Bounds on ground-state correlations in the infinite-U Hubbard model on the triangular tube at n = 5/6

Spin-½ electrons move on an infinite one-dimensional lattice with sites A, B and C in each cell, and the operators c are projected so that no site is doubly occupied. Each cell's bonds, with the far end's cell offset in brackets, are of two types:
  α (legs): A–A(1), B–B(1), C–C(1)
  β (rungs): A–B, A–C, B–C
Each site has four bonds.

  H = −Σ_bonds t T_ij,

with T_ij = Σ_σ (c†_iσ c_jσ + h.c.) and n_i = n_i↑ + n_i↓. Here t = 1. There are n = 5/6 electrons per site, or 5/2 per cell, and e is the ground-state energy per site. What can be proved about ⟨S(A0)·S(A1)⟩ and ⟨T(A0,A1)⟩, with S_i the spin at i, and about other local means, in any ground state averaged over the translations and point symmetries of H? Sites are named by position, so B1 is site B of cell 1.

Bounds and proved ranges are rounded outwards (lower ends down, upper ends up), and a tiny safety margin can shift even round values. Percentages and ratios come from the printed numbers.

Averaging also over spin rotations changes none of the means bounded here. The state's expectation values (moments) have the given density, and obey four more kinds of constraint. Minimizing and maximizing a mean over all symmetric moments that do so is a semidefinite program, whose dual certifies the range.

Positivity: ⟨O†O⟩ ≥ 0 for every O on one bond, and for all linear combinations of the following. Operators are taken from windows: those of radius 0 to 4, counted in bonds, around the site A0 hold 1, 5, 11, 17 and 23 sites. The largest supplies c_i. That of radius 2 supplies S_i; n_i; c†_i c_j; c_i c_j; ñ_i c_j; S_i c_j; S_i S_j; ñ_i c_l. Here a pair i, j is a bond; l is two bonds from i; ñ_i = n_i − 2/3. Adjoints and all spin components are included. Positivity is also imposed for all O on the sites A0 B0 C0 A1 B1. These involve 821 moments and give e ≥ −0.5597.

Energy: a ground state lies below every trial state. Uncorrelated sites, filled at random, have energy 0. A Fermi sea with one fixed spin direction on each site (a net spin of 0.42 per site) gives e ≤ −0.4667. Matrix-product states of bond dimension 16, 40 and 100 give e ≤ −0.4989, −0.5037 and −0.5043, the last with Sᶻ = 1/2 per cell. So the moments' energy is held below −0.5043.

Stationarity: ⟨[H, O]⟩ = 0 for every number-conserving O. A search among O of low degree gave four independent equations with no new moments, raising the bound to −0.5595.

Stability: the state is a ground state of H − μN for some chemical potential μ, so ⟨O†[H − μN, O]⟩ ≥ 0. This is imposed for linear combinations of one-site operators from the window of radius 2. Since μ is unknown, they have to conserve N. For Hermitian O it is the sum rule ⟨[O, [H, O]]⟩ ≥ 0:
  O = n(A0) gives 2⟨T(A0,B0)⟩ + 2⟨T(A0,A1)⟩ ≥ 0.

The table has the proved ranges as constraints are added, and then as some are weakened again.
constraints | ⟨S(A0)·S(A1)⟩ | ⟨T(A0,A1)⟩ | seconds
single bonds and energy | −0.561 to 0.187 | 0.170 to 0.334 | <0.1
positivity and energy | −0.328 to 0.172 | 0.170 to 0.333 | 11
+ stationarity | −0.328 to 0.172 | 0.171 to 0.332 | 11
+ stability | −0.328 to 0.172 | 0.171 to 0.332 | 12
all four, with the mean-field ceiling −0.4667 | −0.349 to 0.176 | 0.133 to 0.334 | 11
no energy ceiling | −0.398 to 0.209 | −0.001 to 0.334 | 8
no energy ceiling and no stability | −0.398 to 0.209 | −0.334 to 0.334 | 8
For ⟨S(A0)·S(A1)⟩, stationarity leaves the range as it is. With no ceiling it is 1.2 times as wide. For ⟨T(A0,A1)⟩, stationarity narrows the range by 1.2%. With no ceiling it is 2.1 times as wide, and there stability cuts 50% of the range.

With all constraints, the proved ranges are these, beside uncertified values.
mean | bonds apart | proved range | best trial state | mean field
⟨T(A0,A1)⟩ | 1 | 0.171 to 0.332 | 0.242 | 0.300
⟨T(A0,B0)⟩ | 1 | 0.173 to 0.334 | 0.263 | 0.167
⟨T(A0,B1)⟩ | 2 | −0.225 to −0.012 | −0.097 | −0.150
⟨T(A0,A2)⟩ | 2 | −0.332 to 0.271 | −0.042 | −0.212
⟨S(A0)·S(A1)⟩ | 1 | −0.328 to 0.172 | 0.008 | 0.168
⟨S(A0)·S(B0)⟩ | 1 | −0.251 to 0.149 | −0.029 | 0.172
⟨S(A0)·S(A2)⟩ | 2 | −0.533 to 0.250 | 0.073 | 0.171
⟨S(A0)·S(B1)⟩ | 2 | −0.267 to 0.165 | 0.030 | 0.172
⟨n(A0) n(B0)⟩ | 1 | 0.666 to 0.705 | 0.674 | 0.688
⟨n(A0) n(A1)⟩ | 1 | 0.666 to 0.702 | 0.677 | 0.672
⟨n(A0) n(B1)⟩ | 2 | 0.667 to 0.708 | 0.682 | 0.689
⟨n(A0) n(A2)⟩ | 2 | 0.666 to 0.743 | 0.694 | 0.683

The sign of the spin correlation is left open for ⟨S(A0)·S(A1)⟩, ⟨S(A0)·S(B0)⟩, ⟨S(A0)·S(A2)⟩ and ⟨S(A0)·S(B1)⟩. The ranges exclude the mean-field value of ⟨T(A0,B0)⟩, ⟨S(A0)·S(B0)⟩ and ⟨S(A0)·S(B1)⟩. The energy itself is known to 11% of the 0.5043 gained over the uncorrelated sites: −0.5595 ≤ e ≤ −0.5043.